A strict-correlation bound on the ground state of four electrons hopping on 6 sites of a diamond lattice

A finite lattice model has four spin-½ electrons, at most two per site. With coordinates in units of 1/√3, the sites are A (0,2,0), B (4,2,0), C (3,1,1), D (1,3,1), E (4,0,2), F (2,2,2). The Coulomb pair energy 60/r is rounded to w = 60, 37, 31, 26, 24, 21 at squared distances r² = 1, 8/3, 11/3, 16/3, 19/3, 8. A pair on one site has w = 180. An attraction −w to each of B, C and D (−180 on the site itself) gives the rounded site energies v = A −117, B −271, C −277, D −248, E −121, F −157. With n_i counting the particles on site i, the Hamiltonian is Ĥ = T + Σ v_i n_i + W, where W is the total repulsion and T hops with amplitude −t = −5 along the bonds AD, BC, CE, CF, DF. E₀ is its lowest eigenvalue.

Bounds are rounded outwards (lower ones down, upper ones up). Gaps come from the printed numbers.

The pair energies are
    A   B   C   D   E   F
A 180  26  31  60  21  37
B     180  60  31  37  37
C         180  37  60  60
D             180  24  60
E                 180  37
F                     180

Upper bounds. Without hopping, a best configuration (list of occupied sites) is ABCD, with repulsion 26 + 31 + 60 + 60 + 31 + 37 = 245 and site energy −913, so E₀ ≤ −668. A trial vector from diagonalizing 225 states of least |S_z| gives E₀ ≤ −681.05, with ⟨n⟩ = A 0.08, B 1.06, C 1.28, D 1.19, E 0.11, F 0.28. Gaps are relative to the 13.05 that hopping gains.

Lower bounds. For any potential u, Ĥ = (T + Σ (v_i + u_i) n_i) + (W − Σ u_i n_i). The first part describes free fermions, and is at least the sum of its lowest filled levels, which are rounded down here. The second is classical, and is at least its minimum over the 90 configurations.
1. Take u = 0. The filled levels sum to −2·280.11 − 2·268.27 = −1096.76. The classical minimum is 195, at ABEF. So E₀ ≥ −901.76 (gap 1691%).
2. Take u = −v, which leaves bare hopping. The filled levels sum to −2·9.52 − 2·5.88 = −30.80. The classical minimum is 245 − 913 = −668, at ABCD (tied with BBCD, BCCD, BCDD, BCDE and BCDF). So E₀ ≥ −698.80 (gap 136%).
3. Take the mean field of the trial occupations, Σ_{j≠i} w_ij ⟨n_j⟩ + 90⟨n_i⟩, rounded and shifted: u = (0, 67, 90, 53, 8, 61). The filled levels sum to −2·205.40 − 2·195.58 = −801.96. The classical minimum is 285 − 271 = 14, at BCDF. So E₀ ≥ −787.96 (gap 819%).
4. Maximize over u, which is Kohn–Sham theory with the strictly correlated functional, and round: u = (0, 146, 154, 129, 4, 40). The filled levels sum to −2·131.06 − 2·125.12 = −512.36. The classical minimum is 245 − 429 = −184, at ABCD (tied with BCDE and BCDF). So E₀ ≥ −696.36 (gap 117%).

Before u is rounded, mixtures of the free ground states and of the classical minima share one density, A 0.36, B 1.00, C 1.00, D 1.00, E 0.12, F 0.52 (uncertified). The determinant of the filled levels is itself a trial state, with energy at most −592.8, which is worse than not hopping at all. The gap of 15.31 has two sources: the trial vector lies 11.60 above step 4's sum of levels and 3.71 above its classical minimum. Eight of the vector's likeliest configurations are
configuration | repulsion W | Σu | W − Σu above its minimum | probability
BCCD | 60 + 60 + 31 + 180 + 37 + 37 = 405 | 583 | 6 | 0.281
BCDF | 60 + 31 + 37 + 37 + 60 + 60 = 285 | 469 | 0 | 0.276
BCDD | 60 + 31 + 31 + 37 + 37 + 180 = 376 | 558 | 2 | 0.193
BCDE | 60 + 31 + 37 + 37 + 60 + 24 = 249 | 433 | 0 | 0.105
ABCD | 26 + 31 + 60 + 60 + 31 + 37 = 245 | 429 | 0 | 0.080
BBCD | 180 + 60 + 31 + 60 + 31 + 37 = 399 | 575 | 8 | 0.055
BBDF | 180 + 31 + 37 + 31 + 37 + 60 = 376 | 461 | 99 | 0.0017
BDEF | 31 + 37 + 37 + 24 + 60 + 37 = 226 | 319 | 91 | 0.0015

Changing the hopping, with u optimized anew and each gap relative to that hopping's gain:
t | E₀ ≥, with u = 0 | E₀ ≥, best u | E₀ ≤ | gap
1 | −901.1 | −673.67 | −670.41 | 135%
3 | −901.3 | −685.01 | −675.54 | 126%
5 | −901.8 | −696.36 | −681.05 | 117%
10 | −904.0 | −724.69 | −696.50 | 98.9%
30 | −953.5 | −838.06 | −778.02 | 55%
100 | −1324.4 | −1236.13 | −1158.21 | 16%